Temple and Schur bounds for Cr₂Ni as a triangle

Sites 1, 2 are Cr³⁺ (s = 3/2); site 3 is Ni²⁺ (s = 1). H = Σ J Sᵢ·Sⱼ over 3 bonds (model values, cm⁻¹):
J = 20 on 2–3
J = 15 on 1–3
J = 3 on 1–2
Bound E(S), the lowest energy of total spin S, and find the ground state's spin.

Bounds are rounded outwards (lower ones down, upper ones up), and the terms of Schur's sum are rounded up. Errors and differences come from the printed numbers.

With S(…) summing spins, H is H₀ = 3 S₁·S₂ + 15 S(1,2)·S₃ plus V = 5 S₂·S₃. If S(1,2) has spin a, H₀ has Kambe's levels ε = −6 a(a+1) + 7.5 S(S+1) − 26.25. Also 5 S₂·S₃ ≥ −5×1×(3/2 + 1) = −12.5.

By Weyl, a sector's nth level is at least its nth ε − 12.5; ρ is this bound for n = 2. Its first Kambe state has ⟨H⟩ = η ≥ E, where each bond of V adds J × projection factors × the dot product of the groups it joins. V's squared elements w to other states follow from 6j symbols, and only nonzero ones are listed. Temple gives E ≥ η − Σw/(ρ − η) if η < ρ. The Schur complement gives E ≥ L if L < ρ and Σ w/(ε − 12.5 − L) ≤ η − L.

S = 2, 3 multiplets: a = 3 at ε = −53.25, 2 at −17.25, 1 at 6.75.
  η = −53.25 + 5×(1/2)×(−4) = −63.25, and ρ = −29.75.
  To a = 2 at −17.25: w = 5²×7/10 = 17.5
  Temple: E ≥ −63.25 − 17.5/33.5 ≥ −63.773.
  Schur: L = −63.765 works, as 17.5/34.015 ≤ 0.5145 ≤ 0.515.

S = 1, 3 multiplets: a = 2 at ε = −47.25, 1 at −23.25, 0 at −11.25.
  η = −47.25 + 5×(1/2)×(−3) = −54.75, and ρ = −35.75.
  To a = 1 at −23.25: w = 5²×1 = 25
  Temple: E ≥ −54.75 − 25/19 ≥ −56.066.
  Schur: L = −55.986 works, as 25/20.236 ≤ 1.2355 ≤ 1.236.

Diagonalization certifies −63.6543 ≤ E(2) ≤ −63.6542. Errors from that upper end, relative to η − E ≈ −63.25 + 63.6542 = 0.4042, with Schur and Ritz keeping the lowest Kambe states exactly:
  Weyl: ≥ −65.75 (519%)
  Temple: ≥ −63.773 (29%)
  1 state: ≥ −63.765 (27%), ≤ −63.25 (100%)
  2 states: ≥ −63.6558 (0.40%), ≤ −63.6486 (1.4%)
Second-order perturbation theory, −63.25 − 17.5/36 ≈ −63.736, is too low by 20% of η − E.

For other spins Weyl gives E(0) ≥ −50.75 from a = 1, E(3) ≥ −20.75 from a = 3, E(4) ≥ 39.25 from a = 3. So S = 2 is lowest, by between −55.986 + 63.6542 = 7.6682 and −54.75 + 63.6543 = 8.9043 cm⁻¹.